A four-state model of the dipole moment μ_z of borepin, bounded by hand

Borepin, C₆H₇B, is the planar ring BH–CH–CH–CH–CH–CH–CH, numbered 1 to 7 in that order. The ring atoms lie on a circle in the yz plane, with z pointing from its centre to B1 and numbers increasing from +z towards +y, and outside bonds are radial. Its bonds, and their symmetric copies, are B1–C2 = 1.53, C2–C3 = 1.38, C3–C4 = 1.42, C4–C5 = 1.38, B–H = 1.19 and C–H = 1.09 Å. Take the Coulomb Hamiltonian Ĥ of 6 π electrons (42 more are frozen) in 7 orbitals: π₁² π₂² π₃² of Hartree–Fock (RHF) in cc-pVDZ, and the 4 virtual π combinations closest to the STO-3G space. A is the dipole moment μ_z, Σqz over all charges q, about the centre of nuclear charge (in D).

Keep only the RHF determinant Φ and the normalized parts π₃² → π₄² of ĤΦ, π₃ → π₅ of AΦ and π₂ π₃ → π₄ π₅ of ĤΦ. In that order, rounding defines a finite model. With rows separated by semicolons, the energy above Φ's, in 0.01 Eh, is
H = [0, 7, 0, 8; 7, 51, −1, −1; 0, −1, 32, −3; 8, −1, −3, 68],
and A = −2.09 + 0.1B, with
B = [0, 0, 56, 0; 0, 17, 0, 0; 56, 0, −18, 51; 0, 0, 51, −10].
Enclose ⟨B⟩ in the lowest eigenvector ψ of H, whose eigenvalue is E₀. Bounds are rounded outwards.

The bounds on s² and 2sΔ, and the second proof's energy U, are rounded up before they are used. Widths and the percentage come from the printed numbers.

Without its first row and column, H has Gershgorin discs that start at 51 − 1 − 1 = 49, 32 − 1 − 3 = 28 and 68 − 1 − 3 = 64. By interlacing, its second eigenvalue is at least β = 28. The discs of B give −125 ≤ B ≤ 89. A trial vector with mean energy U and variance σ² is within an angle of ψ whose sine s obeys s² ≤ σ²/(σ² + (β − U)²). If B has mean b and variance Δ² in it, splitting ψ along and across it gives b − 2sΔ − s²(b + 125) ≤ ⟨B⟩ ≤ b + 2sΔ + s²(89 − b).

Φ itself has U = b = 0, σ² = 7² + 8² = 113 and Δ² = 56² = 3136. So s² ≤ 113/(113 + 28²) ≈ 0.126, 2sΔ ≤ 39.8, and ⟨B⟩ lies in [−56, 52].

First-order perturbation theory gives (1, −7/51, 0/32, −8/68), and 20 times that rounds to v = (20, −3, 0, −2). Then v·v = 413, Hv = (−37, −11, 9, 27) and Bv = (0, −51, 1018, 20), so U = −761/413 ≈ −1.84262, σ² = 2300/413 − U² ≈ 2.1738, b = 113/413 ≈ 0.274 and Δ² = 1039325/413 − b² ≈ 2516. So s² ≤ 2.1738/(2.1738 + 29.843²) ≈ 0.00244, 2sΔ ≤ 4.96, and ⟨B⟩ lies in [−5, 6].

Correcting each entry but the first by its residual over H_ii − U gives (20, −3 + 16.5/52.8, −9/33.8, −2 − 23.3/69.8), and 5 times that rounds to v = (100, −13, −1, −12). Then v·v = 10314, Hv = (−187, 50, 17, 0) and Bv = (−56, −221, 5006, 69), so U = −19367/10314 ≈ −1.877739, σ² = 37758/10314 − U² ≈ 0.13495, b = −8561/10314 ≈ −0.830 and Δ² = 25116774/10314 − b² ≈ 2435. So s² ≤ 0.13495/(0.13495 + 29.878²) ≈ 0.000152, 2sΔ ≤ 1.22, and ⟨B⟩ lies in [−2.1, 0.5].

A second proof needs no gap. If H + λB − L is positive, its mean in ψ gives λ⟨B⟩ ≥ L − E₀ ≥ L − U, with U = −1.8777 from the last v. Each L is just under the lowest eigenvalue of H + λB, found numerically, at the best of 12 round λ of each sign. For λ = 0.005 and L = −1.8883 that matrix is [1.8883, 7, 0.28, 8; 7, 52.9733, −1, −1; 0.28, −1, 33.7983, −2.745; 8, −1, −2.745, 69.8383]. Eliminating from the last row up, exactly but shown rounded, leaves [0.9719, 7.11455, 0.59444; 7.11455, 52.95898, −1.03931; 0.59444, −1.03931, 33.69041], then [0.96141, 7.13289; 7.13289, 52.92692], and finally 0.96141 − 7.13289²/52.92692 ≈ 0.0001. All pivots are positive, so ⟨B⟩ ≥ (−1.8883 + 1.8777)/0.005 = −2.12.

For λ = −0.005 and L = −1.876 that matrix is [1.876, 7, −0.28, 8; 7, 52.791, −1, −1; −0.28, −1, 33.966, −3.255; 8, −1, −3.255, 69.926]. Eliminating from the last row up, exactly but shown rounded, leaves [0.96075, 7.11441, 0.09239; 7.11441, 52.7767, −1.04655; 0.09239, −1.04655, 33.81448], then [0.96049, 7.11727; 7.11727, 52.74431], and finally 0.96049 − 7.11727²/52.74431 ≈ 0.0001. All pivots are positive, so ⟨B⟩ ≤ (−1.876 + 1.8777)/(−0.005) = −0.34.

The second proof's interval is 1.5 times narrower than the first proof's best. Together they put ⟨B⟩ in [−2.1, −0.34], and this model's ⟨A⟩ in [−2.3, −2.124] D. Diagonalization (uncertified) gives E₀ = −1.8802, a second eigenvalue of 31.7 against β = 28, and ⟨B⟩ = −1.227, of whose size the width is 143%. With all ¹A₁ states of these orbitals, ⟨A⟩ would be −1.89; the bounds cover neither the truncation nor the rounding.